Bounds from concavity in the extended Hubbard model on a chain with triangles, four-rings and five sites per cell at n = 1

Spin-½ electrons move on an infinite one-dimensional lattice with sites A, B, C, D and E in each cell. Each cell's bonds, with the far end's cell offset in brackets, are of three types:
  α: A–B, A–C, A–D, A–E
  β: B–C, D–E
  γ: B–E(1), C–D(1)
Coordination numbers are 4 for A, and 3 for B, C, D and E.

  H = Σ_bonds [−t T_ij + V q_i q_j] + Σ_sites (U/2) q_i²,

with T_ij = Σ_σ (c†_iσ c_jσ + h.c.) and q_i = n_i − 1. Here t = 1, V = −0.5 and U = 5. There is n = 1 electron per site, and e is the ground-state energy per site. What do energy bounds at other values of V prove about w = ⟨∂H/∂V⟩ per site, in any ground state at V = −0.5?

Bounds on e and w are rounded outwards (lower ones down, upper ones up), and a tiny safety margin can shift even round values. Gaps come from the printed numbers.

Here w = 0.8⟨q_i q_j on α bonds⟩ + 0.4⟨q_i q_j on β bonds⟩ + 0.4⟨q_i q_j on γ bonds⟩, averaged over equivalent terms. The ground state at V = −0.5 is a trial state at any other V, so e(V) ≤ e(−0.5) + (V + 0.5)w. A lower bound at a larger V therefore limits w from below, and one at a smaller V from above.

Lower bounds come from Anderson's argument. In a symmetry-averaged state equivalent terms have equal means, so one cell of H − μ Σ q_i has the same mean as any cluster operator h with the same total coefficient for each type of term. That mean is at least the lowest level of h over all particle numbers. The equivalent sites are B ~ C ~ D ~ E. The coefficients are optimized on the sites A0 B0 C0 D1, and then on A0 B0 C0 D0 E0 A1 D1 E1, there with T_ij and S_i·S_j allowed on further pairs (S_i the spin at i), in 7 s a point. Sites are named by position, so B1 is site B of cell 1. Upper bounds are from matrix-product states of bond dimension up to 56. The gap between the two is given relative to the energy that the upper bound gains over uncorrelated sites, filled at random so as to minimize just the on-site terms. These have energy 0.

At V = −0.5, with sites numbered from 1 as listed, the coefficients on four sites, at μ = 0.18, round to
  h = −1.28 T_12 − 2.72 T_13 − 2 T_23 − 2 T_34 + 2.5 q_1² + 0.5 q_2² + 8.36 q_3² + 1.14 q_4² − 2.14 q_1 q_2 + 0.14 q_1 q_3 − q_2 q_3 − q_3 q_4 − 0.18 q_1 − 0.9 q_2 − 0.78 q_3 + 0.96 q_4.
With 0, 1, 2, … electrons the lowest levels are about 9.40, 0.29, −3.54, −3.939, −3.942, −3.939, −3.16, 0.03, 7.60. The proved minimum gives e ≥ −3.9416/5 ≥ −0.789. A separate certificate, not shown, has less rounded coefficients, and its own minimum over all particle numbers gives −0.788.

At V = −1, the coefficients on four sites, at μ = 0.16, round to
  h = −1.28 T_12 − 2.72 T_13 − 2 T_23 − 2 T_34 + 2.5 q_1² + 0.63 q_2² + 8.02 q_3² + 1.35 q_4² − 2.48 q_1 q_2 − 1.52 q_1 q_3 − 2 q_2 q_3 − 2 q_3 q_4 − 0.16 q_1 − 0.87 q_2 − 0.68 q_3 + 0.91 q_4.
The levels are about 5.30, −0.27, −3.30, −3.646, −3.648, −3.647, −3.29, −0.59, 3.70. The proved minimum gives e ≥ −3.6478/5 ≥ −0.730.

The table's other lower bounds, including all those on 8 sites, come from separate certificates that are not shown. Unless stated otherwise, what follows uses the better lower bound in each row.
V | lower bound, 4 sites | lower bound, 8 sites | upper bound | gap
−2 | −0.701 | −0.701 | – | –
−1.5 | −0.679 | −0.531 | – | –
−1 | −0.730 | −0.562 | −0.526 | 6.8%
−0.75 | −0.758 | −0.579 | – | –
−0.5 | −0.788 | −0.597 | −0.558 | 7.0%
−0.375 | −0.804 | −0.607 | – | –
−0.25 | −0.821 | −0.616 | −0.576 | 6.9%
−0.125 | −0.838 | −0.626 | – | –
0 | −0.859 | −0.638 | – | –

The chords from V = −0.5 are:
  to −2: w ≤ (−0.558 + 0.701)/1.5 ≤ 0.096
  to −1.5: w ≤ (−0.558 + 0.531) ≤ −0.027
  to −1: w ≤ (−0.558 + 0.562)/0.5 ≤ 0.008
  to −0.75: w ≤ (−0.558 + 0.579)/0.25 ≤ 0.084
  to −0.375: w ≥ (−0.607 + 0.558)/0.125 ≥ −0.392
  to −0.25: w ≥ (−0.616 + 0.558)/0.25 ≥ −0.232
  to −0.125: w ≥ (−0.626 + 0.558)/0.375 ≥ −0.182
  to 0: w ≥ (−0.638 + 0.558)/0.5 ≥ −0.160
So −0.160 ≤ w ≤ −0.027, from V = 0 and −1.5. The trial state has −0.068 (uncertified). With four sites the range is −0.602 to 0.096. The short chord to −0.375 is not the best, and over so small a step the gap 0.039 amounts to 0.31 in w.

At V = −1 the best chords go to 0 and −1.5: w ≥ (−0.638 + 0.526) ≥ −0.112 and w ≤ (−0.526 + 0.531)/0.5 ≤ 0.010, against −0.061 in the trial state.
At V = −0.25 the best chords go to 0 and −1.5: w ≥ (−0.638 + 0.576)/0.25 ≥ −0.248 and w ≤ (−0.576 + 0.531)/1.25 ≤ −0.036, against −0.072 in the trial state.
These two ranges overlap, so they do not prove that w changes at all. Concavity also fills in the table: e(−0.4375) is at least the average of −0.597 and −0.607, so at least −0.602, and at most −0.558 + 0.0625 × (−0.027) ≤ −0.559.